Density-matrix bounds for FPC as C–P–F bends, (8e, 8o)

The model geometry is Cs, with these bond lengths in Å: C–P 1.68; P–F 1.62. Angle: F–P–C 108°. From there the angle C–P–F is set to θ = 90°, 105°, 120°, 135°, 150°, 165° and 180°. At each point H is the Coulomb Hamiltonian of 8 electrons in the 8 natural orbitals of a ¹A′ CASSCF/cc-pVDZ solution, with 11 inner orbitals (8 a′, 3 a″) kept full. This finite model is defined by its integrals in double precision, and its lower bounds say nothing about the continuum.

Orbitals at 105° (Cs labels; main atomic weights):
1 (a′): σ(C–P); P 3s 51%, C 2p 21%
2 (a′): σ(P–F); F 2p 58%, P 3p 19%
3 (a′): nonbonding; P 3p 52%, P 3s 19%
4 (a′): on C; C 2s 56%, C 2p 42%
5 (a′): C 2p
6 (a′): σ*(C–P, P–F); P 3p 60%, C 2p 11%, non-valence 14%
7 (a′): σ*(C–P, P–F); P 3p 31%, C 2p 15%, P 3s 14%, non-valence 25%
8 (a″): π*(C–P); C 2p 47%, P 3p 34%, non-valence 18%

E(θ) is H's lowest singlet eigenvalue, in millihartree (mEh) from −477.883 hartree. The correlation energy will mean its depth below the restricted Hartree–Fock solution of H that is reached from Φ, the closed-shell determinant of these orbitals with most weight in that state. How do the lower bounds hold up along this path, and do MP2 or coupled cluster fall below them?

Energy bounds are rounded outwards (lower ones down, upper ones up), and MP2, CCSD and CCSD(T) energies towards E. The bounds' gaps, and the percentages that follow, come from the printed numbers.

⟨H⟩ is linear in the one- and two-electron density matrices (the moments), so its minimum under conditions that every state obeys is a lower bound, here certified in interval arithmetic. The minimizing moments are called the optimum. With annihilators a, occupations n = a†a and their total N, ⟨B†B⟩ ≥ 0 for any linear combination B of monomials aa (D), a†a† (Q) or a†a (G). For aaa (T1) or a†aa (T2), the three-electron terms cancel in ⟨B†B + BB†⟩ ≥ 0. The moments are spin-invariant, and obey the sum rules ⟨X(N − 8)⟩ = ⟨XS_z⟩ = 0 for X = 1 or a†a.

Full CI gives the trial state Ψ (¹A′), which is numerically exact, so the gaps below are the lower bounds' own slack.
θ | natural occupations | weight of Φ | correlation energy | E ≤
90° | 2.00 1.98 1.97 1.92 0.07 0.03 0.02 0.02 | 0.93 | 67.4 | −66.867
105° | 1.99 1.98 1.97 1.91 0.08 0.03 0.02 0.02 | 0.93 | 69.0 | −69.617
120° | 1.99 1.98 1.97 1.92 0.08 0.03 0.02 0.02 | 0.93 | 72.2 | −64.738
135° | 1.99 1.98 1.94 1.93 0.09 0.04 0.02 0.02 | 0.92 | 82.5 | −57.326
150° | 1.99 1.98 1.93 1.88 0.13 0.06 0.02 0.01 | 0.89 | 100 | −54.021
165° | 1.99 1.98 1.91 1.87 0.14 0.09 0.02 0.01 | 0.88 | 114 | −52.735
180° | 1.99 1.98 1.88 1.88 0.13 0.11 0.02 0.01 | 0.87 | 120 | −52.393

Lower bounds, with each gap as a share of the correlation energy:
θ | DQ | DQG | DQG+T1 | DQG+T1+T2
90° | −424 (530%) | −75.74 (13%) | −70.07 (4.8%) | −67.029 (0.24%)
105° | −475 (588%) | −79.60 (14%) | −73.02 (4.9%) | −69.788 (0.25%)
120° | −550 (672%) | −76.51 (16%) | −68.89 (5.8%) | −64.970 (0.32%)
135° | −634 (699%) | −71.49 (17%) | −63.16 (7.1%) | −57.721 (0.48%)
150° | −707 (653%) | −69.22 (15%) | −61.15 (7.1%) | −54.607 (0.59%)
165° | −759 (620%) | −68.81 (14%) | −60.72 (7.0%) | −53.509 (0.68%)
180° | −762 (591%) | −68.79 (14%) | −60.71 (6.9%) | −53.249 (0.71%)
mean seconds | 0.2 | 0.3 | 0.7 | 6.5

Next is the DQG optimum, uncertified. An eigenvalue is the least value of a condition's mean square over B with coefficients of norm 1 (– if above −10⁻⁵).
θ | DQG gap | largest difference from Ψ's occupations | T1 eigenvalue | T2 eigenvalue | gap closed by T1
90° | 8.873 | 0.015 | −0.0081 | −0.014 | 64%
105° | 9.983 | 0.018 | −0.0072 | −0.014 | 66%
120° | 11.772 | 0.020 | −0.0081 | −0.014 | 65%
135° | 14.164 | 0.028 | −0.0094 | −0.016 | 59%
150° | 15.199 | 0.021 | −0.010 | −0.018 | 53%
165° | 16.075 | 0.021 | −0.012 | −0.021 | 50%
180° | 16.397 | 0.024 | −0.014 | −0.022 | 49%

At 105°, Ψ has the leading weights |22220000⟩ 0.930, |22202000⟩ 0.030, |22200002⟩ 0.0069 (digits are occupations of that point's natural orbitals, in order). The DQG optimum violates T1, for example on orbitals 4 [on C], 5 [C 2p], 6 [σ*(C–P, P–F)] and 8 [π*(C–P)]. Take B₁ = a₈↑a₆↓a₄↑ and B₂ = a₈↑a₅↓a₄↑ (braces are anticommutators).
rounded mean of | Ψ | DQG
{B₁†, B₁} = n₄↑n₆↓n₈↑ + (1−n₄↑)(1−n₆↓)(1−n₈↑) = 1 − n₄↑ − n₆↓ − n₈↑ + n₄↑n₆↓ + n₄↑n₈↑ + n₆↓n₈↑ | 0.0328 | 0.0367
{B₂†, B₂} = n₄↑n₅↓n₈↑ + (1−n₄↑)(1−n₅↓)(1−n₈↑) | 0.0025 | −0.0004
{B₁†, B₂} = [n₄↑n₈↑ − (1−n₄↑)(1−n₈↑)]a†₆↓a₅↓ = −(1 − n₄↑ − n₈↑)a†₆↓a₅↓ | 0.0071 | 0.0069
The last column's −0.0004 for B₂ is already impossible, and the cross term makes it worse. For B = B₁ − 4B₂, ⟨B†B + BB†⟩ = 0.0367 − 16×0.0004 − 8×0.0069 = −0.0249, against 0.0160 in Ψ. Alone, this 2×2 block gives E ≥ −79.53, closing 0.7% of the gap.

That optimum also violates T2, for example on orbitals 4 [on C], 5 [C 2p], 6 [σ*(C–P, P–F)] and 8 [π*(C–P)]. Take B₁ = a†₄↓a₈↓a₅↑ and B₂ = a†₆↓a₈↓a₄↑.
rounded mean of | Ψ | DQG
{B₁†, B₁} = (1−n₄↓)n₅↑n₈↓ + n₄↓(1−n₅↑)(1−n₈↓) = n₄↓ − n₄↓n₅↑ − n₄↓n₈↓ + n₅↑n₈↓ | 0.9497 | 0.9460
{B₂†, B₂} = n₄↑(1−n₆↓)n₈↓ + (1−n₄↑)n₆↓(1−n₈↓) | 0.0028 | −0.0002
{B₁†, B₂} = −[n₈↓ + (1−n₈↓)]a†₅↑a†₆↓a₄↓a₄↑ = −a†₅↑a†₆↓a₄↓a₄↑ | −0.0385 | −0.0451
The last column's −0.0002 for B₂ is already impossible, and the cross term makes it worse. For B = B₁ + 13B₂, ⟨B†B + BB†⟩ = 0.9460 − 169×0.0002 − 26×0.0451 = −0.2604, against 0.4219 in Ψ. Alone, this 2×2 block gives E ≥ −79.54, closing 0.6% of the gap.

At 180°, where the DQG gap is largest in mEh, Ψ has the leading weights |22220000⟩ 0.869, |22111100⟩ 0.036, |22202000⟩ 0.033. The DQG optimum violates T2, for example on orbitals 3 [σ*(C–P, P–F)], 4 [π(C–P)], 5 [π*(C–P)] and 6 [σ*(C–P, P–F)]. Take B₁ = a†₄↓a₅↑a₃↑ and B₂ = a†₅↓a₆↑a₅↑.
rounded mean of | Ψ | DQG
{B₁†, B₁} = n₃↑(1−n₄↓)n₅↑ + (1−n₃↑)n₄↓(1−n₅↑) = n₄↓ − n₃↑n₄↓ + n₃↑n₅↑ − n₄↓n₅↑ | 0.064 | 0.073
{B₂†, B₂} = n₅↑(1−n₅↓)n₆↑ + (1−n₅↑)n₅↓(1−n₆↑) | 0.005 | −0.001
{B₁†, B₂} = −[n₅↑ + (1−n₅↑)]a†₃↑a†₅↓a₆↑a₄↓ = −a†₃↑a†₅↓a₆↑a₄↓ | −0.014 | −0.020
The last column's −0.001 for B₂ is already impossible, and the cross term makes it worse. For B = B₁ + 3B₂, ⟨B†B + BB†⟩ = 0.073 − 9×0.001 − 6×0.020 = −0.056, against 0.025 in Ψ. Alone, this 2×2 block gives E ≥ −68.49, closing 1.8% of the gap.

That optimum also violates T1, for example on orbitals 3 [σ*(C–P, P–F)], 4 [π(C–P)] and 5 [π*(C–P)]. Take B₁ = a₅↑a₃↓a₃↑ and B₂ = a₅↑a₄↓a₄↑.
rounded mean of | Ψ | DQG
{B₁†, B₁} = n₃↑n₃↓n₅↑ + (1−n₃↑)(1−n₃↓)(1−n₅↑) = 1 − n₃↑ − n₃↓ − n₅↑ + n₃↑n₃↓ + n₃↑n₅↑ + n₃↓n₅↑ | 0.062 | 0.068
{B₂†, B₂} = n₄↑n₄↓n₅↑ + (1−n₄↑)(1−n₄↓)(1−n₅↑) | 0.011 | −0.002
{B₁†, B₂} = [n₅↑ + (1−n₅↑)]a†₃↑a†₃↓a₄↓a₄↑ = a†₃↑a†₃↓a₄↓a₄↑ | 0.022 | 0.021
The last column's −0.002 for B₂ is already impossible, and the cross term makes it worse. For B = B₁ − 2B₂, ⟨B†B + BB†⟩ = 0.068 − 4×0.002 − 4×0.021 = −0.024, against 0.018 in Ψ. Alone, this 2×2 block gives E ≥ −68.60, closing 1.2% of the gap.

MP2, CCSD (iterated from the CISD amplitudes) and CCSD(T) are floating-point values for the same H, on the restricted Hartree–Fock solution that Φ relaxes to.
θ | HOMO–LUMO gap (hartree) | MP2 | CCSD | CCSD(T)
90° | 0.54 | −39.9 | −66.66 | −66.801
105° | 0.51 | −42.3 | −69.36 | −69.536
120° | 0.50 | −37.7 | −64.16 | −64.568
135° | 0.46 | −28.5 | −55.40 | −56.82
150° | 0.43 | −20.8 | −50.8 | −53.20
165° | 0.44 | −18.4 | −49.5 | −51.74
180° | 0.44 | −18.9 | −49.4 | −51.24
All the values shown lie above the upper bounds, and so above E.

One point's lower bound and another's upper bound enclose E(180°) − E(105°), which the trial energies put at 17.224.
conditions | at least | at most | width over that
DQG | −68.79 − (−69.617) = 0.827 | −52.393 − (−79.60) = 27.207 | 153%
DQG+T1 | −60.71 − (−69.617) = 8.907 | −52.393 − (−73.02) = 20.627 | 68%
DQG+T1+T2 | −53.249 − (−69.617) = 16.368 | −52.393 − (−69.788) = 17.395 | 6.0%
DQG+T1+T2 proves that 105° is the lowest of these points in this orbital space, whereas DQG+T1 cannot rule out 90°.